The saturation field of a Heisenberg magnet on the infinite square lattice with pendant sites

Site i has spin sᵢ and spin vector Sᵢ (ħ = 1), for which its name also stands. Letters name the sites of a cell, subscripts give the cell's coordinates, and H is the sum of h over all translations. When −BΣᵢ Sᵢᶻ is added, the fully polarized state is a ground state exactly when B ≥ B*. Enclose B* for
  (a) h = a₀₀·a₁₀ + a₀₀·a₀₁ + a₀₀·b₀₀, with all spins 1
  (b) h = 3a₀₀·a₁₀ + 3a₀₀·a₀₁ + 2a₀₀·b₀₀, with spin 1/2 on site a; 1 on site b
  (c) h = 3a₀₀·a₁₀ + 3a₀₀·a₀₁ + 2a₀₀·b₀₀, with all spins 1
  (d) h = a₀₀·a₁₀ + a₀₀·a₀₁ + a₀₀·b₀₀, with all spins 3/2

Bounds are rounded outwards (lower ones down, upper ones up). Percentages come from the rounded numbers as printed.

(a) Put nᵢ = sᵢ − Sᵢᶻ ≥ 0 and let J be the couplings. Counted from the polarized state, the energy is Σ Jnᵢnⱼ + Σ (B − Σⱼ Jsⱼ)nᵢ plus the transverse exchange. With |A|² = A†A, that exchange is the cross part of W/2, where
  W = |a₀₀⁺ + a₁₀⁺|² + |a₀₀⁺ + a₀₁⁺|² + (1/4)|a₀₀⁺ + 4b₀₀⁺|² + translates.
The rest of W is Σ κᵢSᵢ⁻Sᵢ⁺, and Sᵢ⁻Sᵢ⁺ = nᵢ(2sᵢ + 1 − nᵢ) ≤ 2sᵢnᵢ. Both W and Σ Jnᵢnⱼ are nonnegative and can be dropped. So no number of flips lowers the energy once B ≥ Σⱼ Jsⱼ + κᵢsᵢ at every site:
site | Σⱼ Jsⱼ | κᵢ | field
a | 5 | 1 + 1 + 1 + 1 + 1/4 = 17/4 | 37/4
b | 1 | 4 | 5
So B* ≤ 37/4.

One magnon, made by Σ uᵢSᵢ⁻, lowers the energy if B < Σ Jsᵢsⱼ(uᵢ − uⱼ)²/Σ sᵢuᵢ². With u = (7, −1), changing sign from cell to cell along x and y,
  B* ≥ [2·14² + 8²]/[7² + 1²] = 9.12.

Hence 9.12 ≤ B* ≤ 9.25, a gap of 1.4% of the lower bound.

(b) Now
  W = 3|a₀₀⁺ + a₁₀⁺|² + 3|a₀₀⁺ + a₀₁⁺|² + (1/2)|a₀₀⁺ + 4b₀₀⁺|² + translates.
It is enough that B reach these fields:
site | Σⱼ Jsⱼ | κᵢ | field
a | 8 | 3 + 3 + 3 + 3 + 1/2 = 25/2 | 57/4
b | 1 | 8 | 9
So B* ≤ 57/4.

With u = (8, −1), changing sign from cell to cell along x and y,
  B* ≥ [(3/2)·16² + 9²]/[(1/2)·8² + 1²] = 155/11 ≥ 14.0909.

Hence 14.0909 ≤ B* ≤ 14.25, a gap of 1.1% of the lower bound.

(c) Now
  W = 3|a₀₀⁺ + a₁₀⁺|² + 3|a₀₀⁺ + a₀₁⁺|² + (1/2)|a₀₀⁺ + 4b₀₀⁺|² + translates.
It is enough that B reach these fields:
site | Σⱼ Jsⱼ | κᵢ | field
a | 14 | 3 + 3 + 3 + 3 + 1/2 = 25/2 | 53/2
b | 2 | 8 | 10
So B* ≤ 53/2.

With u = (8, −1), changing sign from cell to cell along x and y,
  B* ≥ [6·16² + 2·9²]/[8² + 1²] = 1698/65 ≥ 26.1230.

Hence 26.1230 ≤ B* ≤ 26.5, a gap of 1.4% of the lower bound.

(d) Now
  W = |a₀₀⁺ + a₁₀⁺|² + |a₀₀⁺ + a₀₁⁺|² + (1/4)|a₀₀⁺ + 4b₀₀⁺|² + translates.
It is enough that B reach these fields:
site | Σⱼ Jsⱼ | κᵢ | field
a | 15/2 | 1 + 1 + 1 + 1 + 1/4 = 17/4 | 111/8
b | 3/2 | 4 | 15/2
So B* ≤ 111/8.

With u = (7, −1), changing sign from cell to cell along x and y,
  B* ≥ [(9/2)·14² + (9/4)·8²]/[(3/2)·7² + (3/2)·1²] = 13.68.

Hence 13.68 ≤ B* ≤ 13.875, a gap of 1.4% of the lower bound.